Ising model on the AlB₂-type lattice, with J₁, J₂, J₃, W and h

The infinite AlB₂-type lattice consists of the integer points (x, y, z) with z even and x − y divisible by 3 (type A), or z odd and x − y not divisible by 3 (type B), with metric R² = 2x² + 2xy + 2y² + z². Each site has a spin σ = ±1, and H = Σ J σᵢσⱼ + Σ W σᵢσⱼσₖ − Σ h σᵢ, counting each pair once, with couplings labelled by symmetry class. W acts on every image of the triangle (0,0,0), (1,0,1), (0,1,1) (4 per site).

class | R² | example | pairs per site
1 | 2 | (1,0,1) to (0,1,1), B–B | 1
2 | 3 | (0,0,0) to (1,0,1), A–B | 4
3 | 4 | (1,0,−1) to (1,0,1), B–B | 2/3

Bound the ground-state energy per site, E₀, for (J₁, J₂, J₃, W, h) = (3, 1, 1, −1, 5), (−10, −1, 7, 2, 8) and (3, −1, −1, 1, 2).

With spatial averages M = ⟨σ⟩, C = ⟨σᵢσⱼ⟩ and T = ⟨σᵢσⱼσₖ⟩, the energy per site is E = J₁C₁ + 4J₂C₂ + (2/3)J₃C₃ + 4WT − (1/3)hM_A − (2/3)hM_B. An inequality that holds in every state of a small cluster can be averaged over all the cluster's symmetry images. That makes it a linear constraint on these moments in any configuration, periodic or not. Below, a, b, c, … are the values on a cluster's sites, in order, and brackets give the classes of their pairs. Each step adds a constraint that the last optimum violates, and minimizes E again. The steps were picked from a wider search, with the final certificate known.

For (3, 1, 1, −1, 5), E = −(5/3)M_A − (10/3)M_B + 3C₁ + 4C₂ + (2/3)C₃ − 4T. Term by term, E ≥ −50/3 at the moments (M_A, M_B, C₁, C₂, C₃, T) = (1, 1, −1, −1, −1, 1).
On the pair a (0,0,0), b (1,0,1) [types AB; in class 2], L₁ = ⟨(1−a)(1−b)⟩ = 1 − M_A − M_B + C₂ ≥ 0. It was −2 at the last optimum; now linear programming gives E ≥ −40/3 at (−1, 1, −1, −1, −1, 1).
On (1,0,1), (0,1,1) [types BB; in class 1], L₂ = ⟨(1−a)(1−b)⟩ = 1 − 2M_B + C₁ ≥ 0. It was −2; now E ≥ −35/3 at (0, 0, −1, −1, −1, 1).
On the triangle a (0,0,0), b (1,0,1), c (0,1,1) [types ABB; bc in class 1; ab, ac in 2], ⟨(a+b+c)²⟩ = 3 + 2C₁ + 4C₂ ≥ 1, as the sum is odd, so L₃ = 1 + C₁ + 2C₂ ≥ 0. It was −2; now E ≥ −28/3 at (1, 0, −1, 0, −1, 1).
On (0,0,0), (1,0,1), (0,1,1) [types ABB; bc in 1; ab, ac in 2; abc in T], L₄ = ⟨(1−a)(1−b)(1−c)⟩ = 1 − M_A − 2M_B + C₁ + 2C₂ − T ≥ 0. It was −2; now E ≥ −6 at (1, −1, −1, 0, −1, 1).
The certificate is E + 6 = (1/3)L₃ + (5/3)L₄ + (1 + C₁) + (2/3)(1 + C₃) + (7/3)(1 − T), in which no term is negative. From above, a search of periodic cells suggests σ = +1 only where 4x − 4y + 3z ≡ 1, 11 mod 12 (6-site cell). Per cell 6 of 6, 12 of 24 and 4 of 4 pairs are antiparallel, and the moments are (−1, 0, −1, 0, −1, 1), so E₀ = −6.
Relative to the ordering energy (a uniformly random configuration’s energy minus this one’s), 6, the gap went 178%, 122%, 94%, 56%, 0, and dropping one constraint reopens it to 11% (L₃) or 56% (L₄). The simpler choice of σ = +1 only where x − y ≡ 1 mod 3 (3-site cell) has moments (−1, 0, −1, 0, 1, 1), so the certificate's nonzero term is 1 + C₃ = 2, and it lies (2/3)·2 = 4/3 above the lower bound.

For (−10, −1, 7, 2, 8), E = −(8/3)M_A − (16/3)M_B − 10C₁ − 4C₂ + (14/3)C₃ + 8T. With L₁ to L₄, E ≥ −104/3 at (1, 1, 1, 1, −1, −1).
On (1,0,−1), (1,0,1) [types BB; in class 3], L₅ = ⟨(1−a)(1−b)⟩ = 1 − 2M_B + C₃ ≥ 0. It was −2; now E ≥ −88/3 at (1, 0, 1, 1, −1, −1).
On the sites of L₁, L₆ = ⟨(1−a)(1+b)⟩ = 1 − M_A + M_B − C₂ ≥ 0. It was −1; now E ≥ −80/3 at (0, 0, 1, 1, −1, −1).
On (1,0,−1), (0,0,0), (1,0,1) [types BAB; ab, bc in 2; ac in 3], (a−b+c)² ≥ 1 gives L₇ = 1 − 2C₂ + C₃ ≥ 0. It was −2; now E ≥ −76/3 at (1, 1, 1, 1, 1, −1).
On (0,0,0), (1,0,1), (0,1,1) [types ABB; bc in class 1; abc in T], ⟨(1−a)(1−b)(1+c) + (1−a)(1+b)(1−c)⟩ = 2 − 2M_A − 2C₁ + 2T, so L₈ = 1 − M_A − C₁ + T ≥ 0. It was −2; now E ≥ −20 at (−1, 1, 1, 1, 1, −1).
The certificate is E + 20 = (8/3)L₅ + 2L₇ + (8/3)L₈ + (22/3)(1 − C₁) + (16/3)(1 + T). Take σ = +1 only where z ≡ 1 mod 4 (6-site cell). Per cell 0 of 6, 12 of 24 and 4 of 4 pairs are antiparallel, and the moments are (−1, 0, 1, 0, −1, −1), so E₀ = −20.
Relative to the ordering energy, 20, the gap went 73%, 47%, 33%, 27%, 0, and dropping one constraint reopens it to 27% (L₅), 20% (L₇) or 27% (L₈). The simpler choice of σ = −1 on type A and σ = +1 on type B has moments (−1, 1, 1, −1, 1, −1), so the certificate's nonzero term is L₇ = 4, and it lies 2·4 = 8 above the lower bound.

For (3, −1, −1, 1, 2), E = −(2/3)M_A − (4/3)M_B + 3C₁ − 4C₂ − (2/3)C₃ + 4T. With L₁ to L₈, E ≥ −35/3 at (0, 0, −1, 1, 1, −1).
On the sites of L₃, (b+c−a)² ≥ 1 gives L₉ = 1 + C₁ − 2C₂ ≥ 0. It was −2; now E ≥ −25/3 at (1, 0, −1, 0, 1, −1).
The certificate is E + 25/3 = (2/3)L₂ + 2L₉ + (2/3)(1 − M_A) + (1/3)(1 + C₁) + (2/3)(1 − C₃) + 4(1 + T). Take σ = −1 only where x − y ≡ 2 mod 3 (3-site cell). Per cell 3 of 3, 6 of 12 and 0 of 2 pairs are antiparallel, which matches the optimum, so E₀ = −25/3.
Relative to the ordering energy, 25/3, the gap went 40%, 0, and dropping one constraint reopens it to 2.7% (L₂) or 40% (L₉). For general couplings the multipliers are h/3 on L₂, −2J₂ on L₉, h/3 on (1 − M_A), (3J₁ + 6J₂ − h)/3 on (1 + C₁), −2J₃/3 on (1 − C₃) and 4W on (1 + T). Varying h alone, the proof holds for 0 ≤ h ≤ 3.

The searches whose results were kept took 0.6 s.